Which excitation classes a density-matrix bound needs: PS⁺, (10e, 8o)

The bond length is set to 1.83 Å. H is the Coulomb Hamiltonian of 10 electrons in the 8 natural orbitals of a ¹A₁ CASSCF/cc-pVDZ solution, with 10 inner orbitals (6 a₁, 2 b₁, 2 b₂) kept full. This finite model is defined by its integrals in double precision, and its lower bounds say nothing about the continuum.

Orbitals (C2v labels; main atomic weights):
1 (a₁): mainly s (σ); S 3s 77%, P 3s 18%
2 (a₁): σ on P; P 3s 67%, S 3s 11%
3 (a₁): σ; S 3p 58%, P 3p 37%
4 (b₁), 5 (b₂): π; S 3p 63%, P 3p 35%
6 (b₁), 7 (b₂): π*; P 3p 61%, S 3p 35%
8 (a₁): σ*; P 3p 41%, S 3p 32%

The determinant Φ with occupations |22222000⟩ lies at −737.9713 hartree. E is H's lowest singlet eigenvalue, in millihartree (mEh) from there, and −E will be called the correlation energy. If operators are sorted by whether each index is filled or empty in Φ, which classes tighten the lower bound?

Energy bounds are rounded outwards (lower ones down, upper ones up). The gaps and percentages that follow come from the printed numbers.

⟨H⟩ is linear in the one- and two-electron density matrices (the moments), so its minimum under conditions that every state obeys is a lower bound, here certified in interval arithmetic. The minimizing moments are called the optimum. With annihilators a, occupations n = a†a and their total N, ⟨B†B⟩ ≥ 0 for any linear combination B of monomials aa (D), a†a† (Q) or a†a (G). For aaa (T1) or a†aa (T2), the three-electron terms cancel in ⟨B†B + BB†⟩ ≥ 0. The moments are spin-invariant, and obey the sum rules ⟨X(N − 10)⟩ = ⟨XS_z⟩ = 0 for X = 1 or a†a.

Full CI (328 ¹A₁ functions) gives a state Ψ with the leading weights |22222000⟩ 0.907, |22211110⟩ 0.021, |22202200⟩ 0.018, |22220020⟩ 0.018, |22112101⟩ 0.0079, |22121011⟩ 0.0079 and occupations 1.995, 1.985, 1.974, 1.925, 1.925, 0.083, 0.083, 0.030. Ψ proves E ≤ −102.103 and is numerically exact, so a lower bound's gap to that is its own slack. DQG gives E ≥ −111.86 in 0.1 s, a gap of 9.757 mEh, or 9.6% of the correlation energy.

Write o for an annihilator on the filled orbitals 1, 2, 3, 4 and 5, and v for one on the empty 6, 7 and 8. The column Φ has ⟨B†B⟩, or ⟨B†B + BB†⟩, in Φ for a monomial B on distinct spin orbitals. Moments are uncertified. Barring one class of monomials from the B of DQG gives:
class | monomials | Φ | E ≥ without it | factor on the gap
oo (D) | C(10,2) = 45 | 1 | −113.98 | ×1.22
ov (D) | 10×6 = 60 | 0 | −111.87 | ×1.00
vv (D) | C(6,2) = 15 | 0 | −113.98 | ×1.22
o†o† (Q) | C(10,2) = 45 | 0 | −141.0 | ×3.99
o†v† (Q) | 10×6 = 60 | 0 | −121.21 | ×1.96
v†v† (Q) | C(6,2) = 15 | 1 | −133.5 | ×3.22
o†o (G) | 10×10 = 100 | 0 | −148.9 | ×4.80
o†v (G) | 10×6 = 60 | 0 | −566 | ×47.5
v†o (G) | 6×10 = 60 | 1 | −551 | ×46.0
v†v (G) | 6×6 = 36 | 0 | −120.14 | ×1.85

Without oo, the optimum violates D, for example on orbitals 4 [π] and 6, 7 [π*]. Take B₁ = a₄↓a₄↑, B₂ = a₇↓a₇↑ and B₃ = a₆↓a₆↑.
rounded mean of | Ψ | optimum
B₁†B₁ = n₄↑n₄↓ | 0.947 | 0.944
B₂†B₂ = n₇↑n₇↓ | 0.025 | 0.027
B₃†B₃ = n₆↑n₆↓ | 0.025 | 0.027
B₁†B₂ = a†₄↑a†₄↓a₇↓a₇↑ | −0.013 | −0.017
B₁†B₃ = a†₄↑a†₄↓a₆↓a₆↑ | −0.137 | −0.155
B₂†B₃ = a†₇↑a†₇↓a₆↓a₆↑ | 0.007 | −0.012
For B = B₁ + 2B₂ + 5B₃, the last column gives ⟨B†B⟩ = 0.944 + 4×0.027 + 25×0.027 − 4×0.017 − 10×0.155 − 20×0.012 = −0.131, against 0.390 in Ψ.

Without o†o†, the optimum violates Q, for example on orbitals 4, 5 [π]. Take B₁ = a†₅↑a†₅↓ and B₂ = a†₄↑a†₄↓.
rounded mean of | Ψ | optimum
B₁†B₁ = (1−n₅↑)(1−n₅↓) = 1 − n₅↑ − n₅↓ + n₅↑n₅↓ | 0.021 | 0.017
B₂†B₂ = (1−n₄↑)(1−n₄↓) = 1 − n₄↑ − n₄↓ + n₄↑n₄↓ | 0.021 | 0.017
B₁†B₂ = a₅↓a₅↑a†₄↑a†₄↓ = a†₄↑a†₄↓a₅↓a₅↑ | 0.004 | −0.034
In the last column the cross term's size exceeds the Cauchy–Schwarz limit √(0.017×0.017) = 0.017. For B = B₁ + B₂, ⟨B†B⟩ = 0.017 + 0.017 − 2×0.034 = −0.034, against 0.050 in Ψ.

Without o†v, the optimum violates G, for example on orbitals 3 [σ], 4, 5 [π], 6, 7 [π*] and 8 [σ*]. Take B₁ = a†₇↓a₅↓, B₂ = a†₄↓a₆↓ and B₃ = a†₃↑a₈↑.
rounded mean of | Ψ | optimum
B₁†B₁ = n₅↓(1−n₇↓) = n₅↓ − n₅↓n₇↓ | 0.956 | 0.808
B₂†B₂ = (1−n₄↓)n₆↓ = n₆↓ − n₄↓n₆↓ | 0.035 | 0.178
B₃†B₃ = (1−n₃↑)n₈↑ = n₈↑ − n₃↑n₈↑ | 0.012 | 0.162
B₁†B₂ = a†₅↓a₇↓a†₄↓a₆↓ = a†₄↓a†₅↓a₇↓a₆↓ | 0.048 | 0.372
B₁†B₃ = a†₅↓a₇↓a†₃↑a₈↑ = −a†₃↑a†₅↓a₈↑a₇↓ | 0.052 | 0.359
B₂†B₃ = a†₆↓a₄↓a†₃↑a₈↑ = −a†₃↑a†₆↓a₈↑a₄↓ | 0.014 | −0.002
For B = B₁ − B₂ − B₃, the last column gives ⟨B†B⟩ = 0.808 + 0.178 + 0.162 − 2×0.372 − 2×0.359 − 2×0.002 = −0.318, against 0.831 in Ψ.

Now add one three-index class to DQG. An eigenvalue is the least value of a condition's mean square over B with coefficients of norm 1, here at the DQG optimum (– if above −10⁻⁵).
class | monomials | Φ | eigenvalue | E ≥ | gap closed
ooo (T1) | C(10,3) = 120 | 1 | – | −111.86 | 0%
oov (T1) | C(10,2)×6 = 270 | 0 | −0.0043 | −110.80 | 11%
ovv (T1) | 10×C(6,2) = 150 | 0 | −0.00058 | −111.84 | 0.2%
vvv (T1) | C(6,3) = 20 | 1 | – | −111.86 | 0%
o†oo (T2) | 10×C(10,2) = 450 | 0 | −0.0037 | −111.47 | 4.0%
o†ov (T2) | 10×10×6 = 600 | 0 | −0.0070 | −109.84 | 21%
o†vv (T2) | 10×C(6,2) = 150 | 1 | – | −111.86 | 0%
v†oo (T2) | 6×C(10,2) = 270 | 1 | – | −111.86 | 0%
v†ov (T2) | 6×10×6 = 360 | 0 | −0.0046 | −111.26 | 6.1%
v†vv (T2) | 6×C(6,2) = 90 | 0 | – | −111.86 | 0%

Within o†ov, the DQG optimum violates T2, for example on orbitals 2 [σ on P], 4 [π] and 7 [π*]. Take B₁ = a†₄↓a₇↓a₂↑ and B₂ = a†₄↑a₇↑a₂↑ (braces are anticommutators).
rounded mean of | Ψ | DQG
{B₁†, B₁} = n₂↑(1−n₄↓)n₇↓ + (1−n₂↑)n₄↓(1−n₇↓) = n₄↓ − n₂↑n₄↓ + n₂↑n₇↓ − n₄↓n₇↓ | 0.0101 | 0.0035
{B₂†, B₂} = n₂↑(1−n₄↑)n₇↑ + (1−n₂↑)n₄↑(1−n₇↑) | 0.0100 | 0.0035
{B₁†, B₂} = −[n₂↑ + (1−n₂↑)]a†₄↑a†₇↓a₇↑a₄↓ = −a†₄↑a†₇↓a₇↑a₄↓ | −0.0036 | −0.0068
In the last column the cross term's size exceeds the Cauchy–Schwarz limit √(0.0035×0.0035) = 0.0035. For B = B₁ + B₂, ⟨B†B + BB†⟩ = 0.0035 + 0.0035 − 2×0.0068 = −0.0066, against 0.0129 in Ψ. Alone, this 2×2 block gives E ≥ −111.79, closing 0.7% of the gap.

Two classes in the same B also bring their cross terms. The best six of the 21 pairs within T1 or T2:
pair | their separate shares | E ≥ | gap closed
o†oo with v†ov | 4.0% and 6.1% | −108.49 | 35%
o†oo with o†ov | 4.0% and 21% | −108.63 | 33%
o†ov with v†oo | 21% and 0% | −108.77 | 32%
o†ov with v†vv | 21% and 0% | −108.89 | 30%
o†ov with v†ov | 21% and 6.1% | −109.22 | 27%
o†ov with o†vv | 21% and 0% | −109.83 | 21%

Across o†oo and v†ov, the DQG optimum violates T2, for example on orbitals 2 [σ on P], 4, 5 [π] and 6, 7 [π*]. Take B₁ = a†₆↓a₇↑a₂↑, B₂ = a†₄↓a₅↑a₂↑ and B₃ = a†₂↓a₅↑a₄↑, with {B₁†, B₃} = 0.
rounded mean of | Ψ | DQG
{B₁†, B₁} = n₂↑(1−n₆↓)n₇↑ + (1−n₂↑)n₆↓(1−n₇↑) = n₆↓ − n₂↑n₆↓ + n₂↑n₇↑ − n₆↓n₇↑ | 0.0298 | 0.0291
{B₂†, B₂} = n₂↑(1−n₄↓)n₅↑ + (1−n₂↑)n₄↓(1−n₅↑) | 0.0263 | 0.0279
{B₃†, B₃} = (1−n₂↓)n₄↑n₅↑ + n₂↓(1−n₄↑)(1−n₅↑) | 0.0115 | 0.0036
{B₁†, B₂} = [n₂↑ + (1−n₂↑)]a†₄↓a†₇↑a₆↓a₅↑ = a†₄↓a†₇↑a₆↓a₅↑ | 0.0168 | 0.0179
{B₂†, B₃} = −[n₅↑ + (1−n₅↑)]a†₂↑a†₂↓a₄↓a₄↑ = −a†₂↑a†₂↓a₄↓a₄↑ | −0.0088 | −0.0103
For B = B₁ − 2B₂ − 3B₃, the last column gives ⟨B†B + BB†⟩ = 0.0291 + 4×0.0279 + 9×0.0036 − 4×0.0179 − 12×0.0103 = −0.0221, against 0.0657 in Ψ. Alone, this 3×3 block gives E ≥ −111.82, closing 0.4% of the gap.

Across o†oo and o†ov, the DQG optimum violates T2, for example on orbitals 2 [σ on P], 4 [π] and 8 [σ*]. Take B₁ = a†₂↓a₈↑a₄↓, B₂ = a†₄↑a₈↑a₂↑ and B₃ = a†₂↓a₄↓a₂↑.
rounded mean of | Ψ | DQG
{B₁†, B₁} = (1−n₂↓)n₄↓n₈↑ + n₂↓(1−n₄↓)(1−n₈↑) = n₂↓ − n₂↓n₄↓ − n₂↓n₈↑ + n₄↓n₈↑ | 0.0340 | 0.0369
{B₂†, B₂} = n₂↑(1−n₄↑)n₈↑ + (1−n₂↑)n₄↑(1−n₈↑) | 0.0098 | 0.0068
{B₃†, B₃} = n₂↑(1−n₂↓)n₄↓ + (1−n₂↑)n₂↓(1−n₄↓) | 0.0004 | 0.0003
{B₁†, B₂} = [n₈↑ + (1−n₈↑)]a†₄↑a†₄↓a₂↓a₂↑ = a†₄↑a†₄↓a₂↓a₂↑ | 0.0088 | 0.0103
{B₁†, B₃} = −[(1−n₂↓)n₄↓ − n₂↓(1−n₄↓)]a†₈↑a₂↑ = (n₂↓ − n₄↓)a†₈↑a₂↑ | 0.0000 | −0.0042
{B₂†, B₃} = −[n₂↑ + (1−n₂↑)]a†₂↓a†₈↑a₄↓a₄↑ = −a†₂↓a†₈↑a₄↓a₄↑ | −0.0001 | 0.0005
For B = B₁ − B₂ + 4B₃, the last column gives ⟨B†B + BB†⟩ = 0.0369 + 0.0068 + 16×0.0003 − 2×0.0103 − 8×0.0042 − 8×0.0005 = −0.0097, against 0.0334 in Ψ. Alone, this 3×3 block gives E ≥ −111.84, closing 0.2% of the gap.

From the best pair, classes are added according to the eigenvalue that they expose at the last optimum.
added | eigenvalue | spin-adapted operators | E ≥ | gap over −E | DQG gap closed | seconds
o†oo, v†ov | −0.0070 | 310 | −108.49 | 6.3% | 35% | 0.3
o†ov | −0.0032 | 535 | −106.65 | 4.5% | 53% | 0.8
o†vv | −0.0024 | 595 | −104.35 | 2.2% | 77% | 1.0
v†oo | −0.0013 | 700 | −103.478 | 1.3% | 86% | 1.2
v†vv | −0.0013 | 736 | −102.926 | 0.81% | 92% | 1.3
ooo, oov, ovv, vvv | not calculated | 960 | −102.926 | 0.81% | 92% | 1.6

With 32% of the operators, o†oo and v†ov bring 38% of what all of T1 and T2 bring.